Sturm sequences for four atoms in a Kerr cavity with four excitations

A boson a and a spin 2 have H = Ua†²a² + δa†a + g(a†S⁻ + aS⁺), with a†a + Sᶻ = 2. Enclose the two lowest levels E₀ and E₁ for
  (a) U = 3, δ = −3, g = 1
  (b) U = 1, δ = 2, g = 1
  (c) U = 1, δ = 1, g = 2
  (d) U = −1, δ = 8, g = 1

Bounds are rounded outwards (lower ones down, upper ones up), and square roots are rounded up. Percentages come from the rounded numbers as printed, and are rounded up.

(a) In the states with k photons, for k = 0 to 4, H is tridiagonal, and the squared element from k to k + 1 is cₖ = g²(k + 1)(4 − k)(k + 1). The diagonal is d = (0, −3, 0, 9, 24), and c = (4, 12, 18, 16). With √c ≤ (2, 3.5, 4.3, 4), Gershgorin gives E₀ ≥ −8.5. Gaussian elimination writes H − E as a sum of squares, weighted by the pivots q₀ = d₀ − E and qₖ₊₁ = dₖ₊₁ − E − cₖ/qₖ. By Sylvester's law of inertia, as many are negative as there are levels below E. They are exact fractions, shown rounded:
E | pivots (rounded) | levels below E
−6.2 | 6.20, 2.55, 1.50, 3.22, 25.24 | 0
−6.1 | 6.10, 2.44, 1.19, −0.02, 865.69 | 1
−0.7 | 0.70, −8.01, 2.20, 1.51, 14.09 | 1
−0.6 | 0.60, −9.07, 1.92, 0.24, −41.46 | 2
So −6.2 < E₀ < −6.1 and −0.7 < E₁ < −0.6. E₁ − E₀ is 5.5 to within 1.9%.

(b) The diagonal is d = (0, 2, 6, 12, 20), and c = (4, 12, 18, 16). With √c ≤ (2, 3.5, 4.3, 4), Gershgorin gives E₀ ≥ −3.5.
E | pivots (rounded) | levels below E
−2 | 2.00, 2.00, 2.00, 5.00, 18.80 | 0
−1.9 | 1.90, 1.79, 1.21, −0.93, 39.11 | 1
1.2 | −1.20, 4.13, 1.90, 1.31, 6.59 | 1
1.3 | −1.30, 3.78, 1.52, −1.12, 32.98 | 2
So −2 < E₀ < −1.9 and 1.2 < E₁ < 1.3. E₁ − E₀ is 3.2 to within 3.2%.

(c) The diagonal is d = (0, 1, 4, 9, 16), and c = (16, 48, 72, 64). With √c ≤ (4, 7, 8.5, 8), Gershgorin gives E₀ ≥ −11.5.
E | pivots (rounded) | levels below E
−8 | 8.00, 7.00, 5.14, 3.00, 2.67 | 0
−7.9 | 7.90, 6.87, 4.92, 2.26, −4.43 | 1
−1.4 | 1.40, −9.03, 10.72, 3.68, 0.02 | 1
−1.3 | 1.30, −10.01, 10.10, 3.17, −2.90 | 2
So −8 < E₀ < −7.9 and −1.4 < E₁ < −1.3. E₁ − E₀ is 6.6 to within 1.6%.

(d) The diagonal is d = (0, 8, 14, 18, 20), and c = (4, 12, 18, 16). With √c ≤ (2, 3.5, 4.3, 4), Gershgorin gives E₀ ≥ −2.
E | pivots (rounded) | levels below E
−0.6 | 0.60, 1.93, 8.39, 16.46, 19.63 | 0
−0.5 | 0.50, 0.50, −9.50, 20.39, 19.72 | 1
6.5 | −6.50, 2.12, 1.83, 1.65, 3.80 | 1
6.6 | −6.60, 2.01, 1.42, −1.29, 25.78 | 2
So −0.6 < E₀ < −0.5 and 6.5 < E₁ < 6.6. E₁ − E₀ is 7.1 to within 1.5%.